Ten spin-polarized electrons on Haldane's sphere at 2l = 18 with gate-screened repulsion

N = 10 spin-polarized electrons share the 19 orbitals of one Landau level on a sphere, a finite shell with l = 9. That is the value 2l = 2 N − 2 of the composite-fermion liquid ν = 1/2 state. With n_m the number of pairs of angular momentum 2l − m (m odd), and Haldane's pseudopotentials V_m as coefficients,
H = 0.1487 n₁ + 0.0487 n₃ + 0.027 n₅ + 0.0186 n₇ + 0.0143 n₉ + 0.012 n₁₁ + 0.0106 n₁₃ + 0.0097 n₁₅ + 0.0093 n₁₇.
These are the rounded values for 1/r − 1/√(r² + 4) (in units of e²/εℓ) in the n = 0 Landau level, with r the chord in magnetic lengths ℓ and radius √9. There is no neutralizing background. Bound the ground-state energy E.

Bounds are rounded outwards (lower ones down, upper ones up), and the certificate's constant down. Gaps come from the printed numbers, and the shares of the excess are rounded to sum to 100%.

The 9 numbers n_m ≥ 0 sum to 45. Spread evenly over the pair states they give 2.246, the mean energy of all 92,378 states. The occupations 1000111110000011110 of the L_z orbitals give E ≤ 1.928. An unrestricted determinant (0.1 s) gives E ≤ 1.887. The best vector in 2,934 occupation states (0.2 s) gives E ≤ 1.765. Gaps to the best upper bound are given as shares of the 0.481 gained below that mean.

Minimizing ⟨H⟩ over mean n_m, under conditions that every state obeys, bounds E from below. The rank-k density multipole has the square G_k = 10 + 2 Σ R_k(m) n_m ≥ 0, where the 6j symbol in R_k(m) = 19(−1)^m{9 9 18−m; 9 9 k} makes it a polynomial in x = (18 − m)(19 − m)/180 − 1: R₁ = x, R₂ = (180 x² + x − 60)/119. The nine holes form h_m = n_m − (1/19) w_m ≥ 0 pairs in a channel of w_m states, so n₁ ≥ 35/19, n₃ ≥ 31/19, n₅ ≥ 27/19 and so on.
With G₁ alone, the minimum 1.048 has n₅ = 25.2 and n₇ = 19.8, where R₁ ≈ 0.011, −0.267 and G₁ = 0. Dually, with rounded multipliers, every V_m ≥ 0.0266 + 0.0302 R₁, and Σ R_k n_m ≥ −5, so E ≥ 45·0.0266 − 5·0.0302 ≥ 1.046.
With G₁ and G₂ alone, the minimum 1.355 has n₃ ≈ 14.88, n₅ = 575/29 and n₁₇ = 175/17, where R₂ ≈ −0.333, −0.504, 0.967 and G₁ = G₂ = 0. Dually, again with rounded multipliers, every V_m ≥ 0.0388 + 0.0542 R₁ + 0.0248 R₂, so E ≥ 45·0.0388 − 5·0.0790 ≥ 1.351.
With G₁, …, G₃ alone, the minimum 1.485 has n₁ = 7/22, n₃ ≈ 24.36, n₉ = 3.5 and n₁₁ = 387/23, where R₃ ≈ −0.177, −0.424, 0.445, 0.228 and G₁ = G₂ = G₃ = 0.
With G₁, …, G₄ alone, the minimum 1.537 has n₁ ≈ 1.16, n₃ ≈ 22.26, n₉ = 567/44, n₁₁ ≈ 6.05 and n₁₇ ≈ 2.65, where R₄ ≈ −0.422, −0.029, −0.280, −0.432, 0.889 and G₁ = G₂ = G₃ = G₄ = 0.
Each row gives the bound, and the multipole that its minimum violates most, both from unrounded n_m.
conditions | E ≥ | gap | worst multipole | time
G_k, k ≤ 1 | 1.048 | 149% | G₂ = −31 | <1 ms
G_k, k ≤ 2 | 1.355 | 85% | G₃ = −23 | <1 ms
G_k, k ≤ 3 | 1.485 | 58% | G₉ = −11 | <1 ms
G_k, k ≤ 4 | 1.537 | 47% | G₁₆ = −3.2 | 1 ms
G_k, k ≤ 5 | 1.537 | 47% | G₁₆ = −3.2 | 1 ms
G_k, k ≤ 6 | 1.537 | 47% | G₁₆ = −3.2 | 1 ms
G_k, k ≤ 8 | 1.539 | 47% | G₉ = −4.4 | 2 ms
G_k, k ≤ 10 | 1.564 | 42% | G₁₁ = −3.5 | 3 ms
G_k, k ≤ 12 | 1.591 | 36% | all ≥ 0 | 3 ms
all G_k, holes | 1.592 | 36% | all ≥ 0 | 5 ms
Onsager's choice, subtracting the potential's own multipole expansion, gives 0.302 (gap 304%).

A rounded certificate for the full linear program subtracts
0.0525 G₁ + 0.0361 G₂ + 0.0134 G₃ + 0.0002 G₈ + 0.0082 G₉ + 0.0119 G₁₀ + 0.0077 G₁₁ + 0.0069 h₁₇
from H, leaving the constant −1.29892 and pair energies ≥ 0.06418. So E ≥ 45·0.06418 − 1.29892 ≥ 1.589. The best trial state's excess of 0.176 over that sits, by unrounded values, in G₃ (24%), G₂ (23%), G₁₀ (18%), G₁₁ (14%), G₉ (13%) and G₁ (4%), with the other 4% in smaller terms. The unrounded certificate, which isn't printed, proves the stronger 1.592.

For cubic O, O†O + OO† has no three-body part, so it constrains the n_m too. Its positivity for O = a†a†a† (T1: 23 blocks up to 3×3, 40 ms) gives 1.682 (gap 17%). Adding O = a†a†a (T2: 27 blocks up to 9×9, 0.1 s) gives 1.721 (gap 9.1%). In all, 1.721 ≤ E ≤ 1.765, with the lower bound from the run with T2, whose own certificate isn't printed.

The mean n_m at each optimum, and the structure factor from all the unrounded n_m (uncertified):
m | x | spread evenly | linear program | + T1, T2 | best trial
1 | 0.70 | 9.21 | 2.19 | 4.01 | 4.57
3 | 0.33 | 8.16 | 18.02 | 13.57 | 12.52
5 | 0.01 | 7.11 | 4.57 | 7.14 | 7.05
7 | −0.27 | 6.05 | 2.56 | 3.92 | 4.96
9 | −0.50 | 5.00 | 6.76 | 4.98 | 5.29
11 | −0.69 | 3.95 | 4.91 | 5.63 | 4.86
13 | −0.83 | 2.89 | 4.44 | 3.84 | 3.35
15 | −0.93 | 1.84 | 1.38 | 1.65 | 1.77
17 | −0.99 | 0.79 | 0.16 | 0.27 | 0.63
G_k/10 for k = 1, …, 12, linear program: 0, 0, 0, 0.36, 2.27, 1.68, 0.77, 0, 0, 0, 0, 0.60.
+ T1, T2: 0.00, 0.09, 0.24, 0.56, 1.77, 1.05, 0.67, 0.42, 0.25, 0.18, 0.27, 0.39.
Best trial: 0.01, 0.11, 0.31, 0.69, 1.42, 1.07, 0.66, 0.43, 0.29, 0.26, 0.32, 0.44.

Adding ⟨H⟩ ≤ 1.765 and extremizing each quantity proves that every ground state has 4.00 ≤ ⟨n₁⟩ ≤ 4.77, 11.48 ≤ ⟨n₃⟩ ≤ 13.79, 6.81 ≤ ⟨G₅⟩ ≤ 18.49 and G₁ ≤ 0.895. As L(L + 1) = 90 G₁, its angular momentum is L ≤ 8, out of a possible 45.